Bounds on ground-state correlations in the Hubbard model on the triangular necklace at n = 1

Spin-½ electrons move on an infinite one-dimensional lattice with sites A, B and C in each cell. Each cell's bonds, with the far end's cell offset in brackets, are of three types:
  α (in triangles): A–B, A–C, with t = 1
  β (in triangles): B–C, with t = 1
  γ (backbone): A–A(1), with t = 0.5
Coordination numbers are 4 for A, and 2 for B and C.

  H = −Σ_bonds t T_ij + Σ_sites U d_i,

with T_ij = Σ_σ (c†_iσ c_jσ + h.c.), n_i = n_i↑ + n_i↓ and d_i = n_i↑ n_i↓. Here U = 3. There is n = 1 electron per site, and e is the ground-state energy per site. What can be proved about ⟨d(A0)⟩ and ⟨S(B0)·S(C0)⟩, with S_i the spin at i, and about other local means, in any ground state averaged over the translations and point symmetries of H? Sites are named by position, so B1 is site B of cell 1.

Bounds and proved ranges are rounded outwards (lower ends down, upper ends up). Percentages and ratios come from the printed numbers.

Averaging also over spin rotations changes none of the means bounded here. The state's expectation values (moments) have the given density, and obey four more kinds of constraint. Minimizing and maximizing a mean over all symmetric moments that do so is a semidefinite program, whose dual certifies the range.

Positivity: ⟨O†O⟩ ≥ 0 for every O on one bond, and for all linear combinations of the following. Operators are taken from windows: those of radius 0 to 4, counted in bonds, around the site B0 hold 1, 3, 5, 11 and 17 sites. The largest supplies c_i; b_i. That of radius 2 supplies S_i; {n_i, n_i²}; c_i c_i; c†_i c_j; c_i c_j; ñ_i c_j; S_i c_j; c†_i c_j c_j; S_i S_j; S_i c_l. Here a pair i, j is a bond; l is two bonds from i; ñ_i = n_i − 1; b_iσ = (2n_i,−σ − 1)c_iσ. Adjoints and all spin components are included. Positivity is also imposed for all O on the sites A0 B0 C0 A1. These involve 848 moments and give e ≥ −0.6063.

Energy: a ground state lies below every trial state. Uncorrelated sites, filled at random so as to minimize just the on-site terms, have energy 0. A Hartree–Fock state in a doubled cell (local spins up to 0.35, hardly any net spin) gives e ≤ −0.5017. Matrix-product states of bond dimension 16, 40 and 100 give e ≤ −0.5786, −0.5887 and −0.5892. So the moments' energy is held below −0.5892.

Stationarity: ⟨[H, O]⟩ = 0 for every number-conserving O. A search among O of low degree gave 31 independent equations with no new moments, raising the bound to −0.6050. Of five simple examples, the three most violated without stationarity follow. We write P_ij = c†_i↑ c†_i↓ c_j↓ c_j↑ + h.c., X_ij = Σ_σ (c†_iσ c_jσ + h.c.) n_i,−σ, Y_ij = Σ_σ (c†_iσ c_jσ + h.c.)(n_i,−σ − n_j,−σ)², S_ij = ½ c†_i σ c_j + h.c. (σ being the Pauli matrices) and R_kij = c†_k↑ c†_k↓ (c_i↓ c_j↑ + c_j↓ c_i↑) + h.c.
O = Σ_σ n_i,−σ c†_iσ c_jσ − h.c., with i = A0, j = B0, gives after merging equivalent terms
  4⟨d(A0)⟩ − ⟨n(A0) n(B0)⟩ + 4⟨S(A0)·S(B0)⟩ + 2⟨P(A0,B0)⟩ + 2.5⟨X(A0,B0)⟩ − 1.5⟨X(B0,A0)⟩ + 1.5⟨Y(A0,B0)⟩ − 0.5⟨n(A0) T(B0,C0)⟩ + 2⟨S(A0)·S(B0,C0)⟩ + ⟨R(A0,B0,C0)⟩ − 0.5⟨n(A0) T(B0,A1)⟩ + 2⟨S(A0)·S(B0,A1)⟩ + ⟨R(A0,B0,A1)⟩ = 0.
From the best trial state's unrounded means these terms are about 0.73, −1.01, −0.05, 0.05, 0.96, −0.35, 0.48, −0.81, −0.05, 0.0007, 0.15, −0.19 and 0.09, which cancel to two decimals. Without stationarity, the moments found at the lowest and highest ⟨d(A0)⟩ make it −0.54 and 0.45.
O = Σ_σ c†_iσ c_jσ − h.c., with i = B0, j = A0, gives after merging equivalent terms
  −2⟨n(A0)⟩ + 2⟨n(B0)⟩ − ⟨T(A0,B0)⟩ − 3⟨X(A0,B0)⟩ + 3⟨X(B0,A0)⟩ + ⟨T(B0,C0)⟩ + ⟨T(B0,A1)⟩ = 0.
From the best trial state's unrounded means these terms are about −2.24, 1.88, −0.49, −1.15, 0.69, 1.50 and −0.19, which cancel to two decimals. Without stationarity, the moments found at the lowest and highest ⟨d(A0)⟩ make it 0.48 and −0.47.
O = Σ_σ n_i,−σ c†_iσ c_jσ − h.c., with i = A2, j = A1, gives after merging equivalent terms
  2⟨d(A1)⟩ − 0.5⟨n(A1) n(A2)⟩ + 2⟨S(A1)·S(A2)⟩ + ⟨P(A1,A2)⟩ + 1.5⟨Y(A1,A2)⟩ + 2⟨X(A1,B2)⟩ + 0.5⟨X(A0,A2)⟩ − ⟨n(A2) T(A1,B2)⟩ + 4⟨S(A2)·S(A1,B2)⟩ + 2⟨R(A2,A1,B2)⟩ − 0.25⟨n(A2) T(A1,A3)⟩ + ⟨S(A2)·S(A1,A3)⟩ + 0.5⟨R(A2,A1,A3)⟩ = 0.
From the best trial state's unrounded means these terms are about 0.37, −0.60, −0.51, 0.05, 0.86, −0.23, 0.01, 0.30, −0.38, 0.18, 0.03, −0.13 and 0.05, which cancel to two decimals. Without stationarity, the moments found at the lowest and highest ⟨d(A0)⟩ make it −0.43 and 0.32.

Stability: the state is a ground state of H − μN for some chemical potential μ, so ⟨O†[H − μN, O]⟩ ≥ 0. This is imposed for linear combinations of one-site operators from the window of radius 2. Since μ is unknown, they have to conserve N. For Hermitian O it is the sum rule ⟨[O, [H, O]]⟩ ≥ 0:
  O = d(A0) gives 2⟨X(A0,B0)⟩ + ⟨X(A0,A1)⟩ ≥ 0;
  O = n(A0) gives 2⟨T(A0,B0)⟩ + ⟨T(A0,A1)⟩ ≥ 0.

The table has the proved ranges as constraints are added, and then as some are weakened again.
constraints | ⟨d(A0)⟩ | ⟨S(B0)·S(C0)⟩ | seconds
single bonds and energy | 0.000 to 0.704 | −0.741 to 0.242 | 0.2
positivity and energy | 0.091 to 0.264 | −0.578 to −0.130 | 12
+ stationarity | 0.130 to 0.227 | −0.520 to −0.149 | 12
+ stability | 0.130 to 0.227 | −0.520 to −0.149 | 13
all four, with the mean-field ceiling −0.5017 | 0.079 to 0.325 | −0.525 to 0.183 | 12
no energy ceiling | 0.000 to 0.680 | −0.526 to 0.250 | 8
no energy ceiling and no stability | 0.000 to 0.833 | −0.527 to 0.250 | 9
For ⟨d(A0)⟩, stationarity narrows the range by 44%. With no ceiling it is 7.0 times as wide, and there stability cuts 18% of the range. For ⟨S(B0)·S(C0)⟩, stationarity narrows the range by 17%. With no ceiling it is 2.1 times as wide.

With all constraints, the proved ranges are these, beside uncertified values.
mean | bonds apart | proved range | best trial state | mean field
⟨n(B0)⟩ | 0 | 0.934 to 1.010 | 0.940 | 0.988
⟨n(A0)⟩ | 0 | 0.981 to 1.132 | 1.121 | 1.025
⟨d(A0)⟩ | 0 | 0.130 to 0.227 | 0.183 | 0.162
⟨d(B0)⟩ | 0 | 0.090 to 0.128 | 0.093 | 0.119
⟨T(A0,B0)⟩ | 1 | 0.460 to 0.853 | 0.493 | 0.742
⟨T(A0,A1)⟩ | 1 | 0.628 to 0.981 | 0.777 | 0.568
⟨T(B0,C0)⟩ | 1 | 0.807 to 1.528 | 1.503 | 0.939
⟨S(B0)·S(C0)⟩ | 1 | −0.520 to −0.149 | −0.513 | −0.161
⟨S(A0)·S(B0)⟩ | 1 | −0.171 to −0.002 | −0.013 | −0.089
⟨S(A0)·S(A1)⟩ | 1 | −0.356 to −0.053 | −0.255 | −0.131
⟨S(B0)·S(A1)⟩ | 2 | −0.134 to 0.070 | −0.018 | 0.044
⟨n(A0) n(A1)⟩ | 1 | 0.899 to 1.267 | 1.206 | 1.010
⟨n(A0) n(B0)⟩ | 1 | 0.897 to 1.020 | 1.007 | 0.914
⟨n(B0) n(C0)⟩ | 1 | 0.697 to 0.924 | 0.706 | 0.838
⟨n(B0) n(A1)⟩ | 2 | 0.949 to 1.076 | 1.047 | 1.008
⟨P(A0,B0)⟩ | 1 | 0.016 to 0.076 | 0.025 | 0.082

The sign of the spin correlation is antiferromagnetic for ⟨S(B0)·S(C0)⟩, ⟨S(A0)·S(B0)⟩ and ⟨S(A0)·S(A1)⟩, and left open for ⟨S(B0)·S(A1)⟩. The ranges prove, for instance, ⟨d(A0)⟩ > ⟨d(B0)⟩. They exclude the mean-field value of ⟨T(A0,A1)⟩ and ⟨P(A0,B0)⟩. The energy itself is known to 2.7% of the 0.5892 gained over the uncorrelated sites: −0.6050 ≤ e ≤ −0.5892.